Weighted clusters for a compass-type model on the square-kagome lattice, K = (−1, −1, −1)

Spins 1/2 with Pauli matrices σ = (X, Y, Z) sit on the infinite square-kagome lattice (corner-sharing triangles around squares and octagons). Its 2D cell has six sites (A1, A2, B1 to B4), and B3(0,1) is B3 shifted by (0,1) cells. Each cell's twelve bonds form three symmetry classes:
class 1, K₁ = −1: x-bonds A1–B2, A1–B3(0,1), A2–B1(1,0), A2–B4 (making three-site paths)
class 2, K₂ = −1: y-bonds A1–B1, A1–B4(0,1); z-bonds A2–B2, A2–B3(1,0) (making three-site paths)
class 3, K₃ = −1: y-bonds B1–B3, B2–B4; z-bonds B1–B2, B3–B4 (making squares)
H = Σ K σᵞᵢσᵞⱼ counts each bond once. Here γ is the bond's own axis. Bound the ground-state energy per site, e.

Bounds are rounded outwards (lower ones down, upper ones up). Gaps and percentages come from the printed numbers.

Let k₁, k₂, k₃ be the means of ⟨σᵞσᵞ⟩ over each class. Then e = −(2/3)k₁ − (2/3)k₂ − (2/3)k₃. A symmetry that permutes the bonds' axes permutes X, Y and Z with them, by a rotation that includes time reversal if the permutation is odd. A site's half of its bonds splits by axis into anticommuting sums, with norms (1, 1) at A1 and (0.5, 1, 0.5) at B1. Their squares add, so e ≥ −(1/3)√(1² + 1²) − (2/3)√(0.5² + 1² + 0.5²) ≥ −1.2880.

Any state bounds e from above. These repeat a unit along the given cell vectors, perhaps with commuting or disjoint gates on top, so that interval arithmetic can evaluate them on the infinite lattice.
optimized unit | repeated by | e ≤
six unentangled spins | (1,0) (0,1) | −0.8660
six spins with 12 commuting gates exp(−iθSᶻSᶻ), one a bond, in local axes | (1,0) (0,1) | −0.9829
two 12-site clusters | (2,−2) (1,1) | −0.9613
two 12-site clusters joined by four 4-site gates | (2,−2) (1,1) | −0.9939

For Anderson's cluster bound, spread one cell's total couplings, −4 for k₁, −4 for k₂ and −4 for k₃, over the matching terms in a cluster, to make an operator W. Averaged over its symmetry copies, ⟨W⟩ = 6e in the ground state, so e ≥ λ/6 for its lowest eigenvalue λ. The weights can be tuned, and other terms added with weights that cancel over equivalent places, since neither changes that average. These are six of 48 clusters tried with tuned weights, each the best trade-off of bound and simplicity in its size range, except V, picked as a weaker contrast:
I, B1 with its four neighbours: B1, B2, A1, B3, A2(−1,0)
II, B1 with its four neighbours and two further sites: B1, B2, A1, B3, A2(−1,0), B4, A1(0,−1)
III, B1 with its four neighbours and four further sites: B1, B2, A1, B3, A2(−1,0), B4, A1(0,−1), A2, B2(−1,0)
IV, B1 with its four neighbours and six further sites: B1, B2, A1, B3, A2(−1,0), B4, A1(0,−1), A2, B3(0,1), B4(0,1), B2(−1,0)
V, A1 with its four neighbours and six further sites: A1, B1, B4(0,1), B2, B3(0,1), B3, B2(0,1), B4, B1(0,1), A2(−1,0), A2(0,1)
VI, A1 with its four neighbours and eight further sites: A1, B1, B4(0,1), B2, B3(0,1), B3, B2(0,1), B4, B1(0,1), A2(−1,0), A2(0,1), A2, A2(−1,1)

The table has certified lower bounds on e, with the number of free weights in brackets. The gap is from a row's best bound to the best trial state's energy, relative to that energy's magnitude, 0.9939.
cluster | sites | bonds by class | equal weights | tuned weights | added pair terms | added four-site terms | gap | seconds
I | 5 | 2+2+2 | −1.1005 | −1.0764 (3) | −1.0764 (9) | none free | 8.3% | 0.1
II | 7 | 3+3+4 | −1.1109 | −1.0526 (7) | −1.0505 (39) | not run | 5.7% | 0.4
III | 9 | 4+5+4 | −1.0653 | −1.0402 (10) | −1.0402 (63) | not run | 4.7% | 0.9
IV | 11 | 5+6+5 | −1.0741 | −1.0332 (13) | −1.0330 (96) | not run | 3.9% | 10
V | 11 | 4+4+8 | −1.1575 | −1.0639 (5) | −1.0636 (24) | not run | 7.0% | 3
VI | 13 | 6+6+8 | −1.0981 | −1.0351 (7) | −1.0330 (39) | not run | 3.9% | 37
On IV, tuned weights close 51% of the gap from −1.0741 and added pair terms 0.25%. The 9 sites of III beat the 11 of V by 0.0234.

Number the sites of IV from 1 to 11. Each row's terms share its weight evenly.
for | terms | equal weight | mean in a ground state of that W | tuned weight
k₁ | 1–5 | −0.8 | 0.351 | −1.04
k₁ | 2–3 | −0.8 | 0.438 | −1.14
k₁ | 3–9 | −0.8 | 0.533 | −0.27
k₁ | 4–7 | −0.8 | 0.468 | −0.75
k₁ | 6–8 | −0.8 | 0.485 | −0.8
k₂ | 1–3 | −2/3 | 0.553 | −1.23
k₂ | 2–8 | −2/3 | 0.627 | −0.89
k₂ | 3–10 | −2/3 | 0.489 | −0.29
k₂ | 4–5 | −2/3 | 0.642 | −0.81
k₂ | 5–11 | −2/3 | 0.924 | −0.08
k₂ | 6–7 | −2/3 | 0.608 | −0.7
k₃ | 1–2 | −0.8 | 0.529 | −1.15
k₃ | 1–4 | −0.8 | 0.473 | −0.92
k₃ | 2–6 | −0.8 | 0.445 | −0.99
k₃ | 4–6 | −0.8 | 0.461 | −0.82
k₃ | 9–10 | −0.8 | 0.669 | −0.12
Equal weights let k₂ be 0.489 on 3–10 but 0.924 on the equivalent 5–11. Tuning gives these two terms the weights −0.29 and −0.080, and both means become 0.635 in a mixture of the tuned W's lowest states. With these rounded weights, interval Cholesky factorization proves W ≥ −6.1993, so e ≥ −1.0333. The table's −1.0332 comes from a separate certificate, with the weights tuned to seven decimals.

The best lower bound is the table's entry for IV with added pair terms, whose certificate isn't printed. So −1.0330 ≤ e ≤ −0.9939, which is 0.1279 to 0.1670 below the unentangled state's −0.8660. Diagonalizing 12 sites with periods (1,1) (1,−1) gives an uncertified −1.0021.
uncertified mean | optimum of cluster IV | best trial state | difference × coefficient in e
k₁ | 0.4529 | 0.3207 | 0.0881
k₂ | 0.6348 | 0.6948 | −0.0400
k₃ | 0.4618 | 0.4754 | −0.0091
The last column adds up to 0.0390, which differs from cluster IV's gap of 0.0391 owing to rounding.

Retuning cluster IV, without added terms, at other values of K₂ gives these bounds, beside its uncertified means:
K₂ | e ≥ | k₁ | k₂ | k₃
−1.75 | −1.4091 | 0.26 | 0.83 | 0.40
−1.5 | −1.2739 | 0.30 | 0.79 | 0.43
−1.25 | −1.1473 | 0.36 | 0.73 | 0.45
−0.75 | −0.9379 | 0.57 | 0.50 | 0.46
−0.5 | −0.8685 | 0.70 | 0.33 | 0.44
0 | −0.8166 | 0.82 | 0.00 | 0.41
Used as a trial state at another K₂, the original ground state has energy e + ((2/3)k₂)(K₂ + 1), which can't be below that row's bound. Since e ≤ −0.9939, K₂ = −0.5 gives k₂ ≥ (−0.8685 + 0.9939)/(1/3) ≥ 0.376 and K₂ = −1.75 gives k₂ ≤ (−1.4091 + 0.9939)/(−0.5) ≤ 0.831.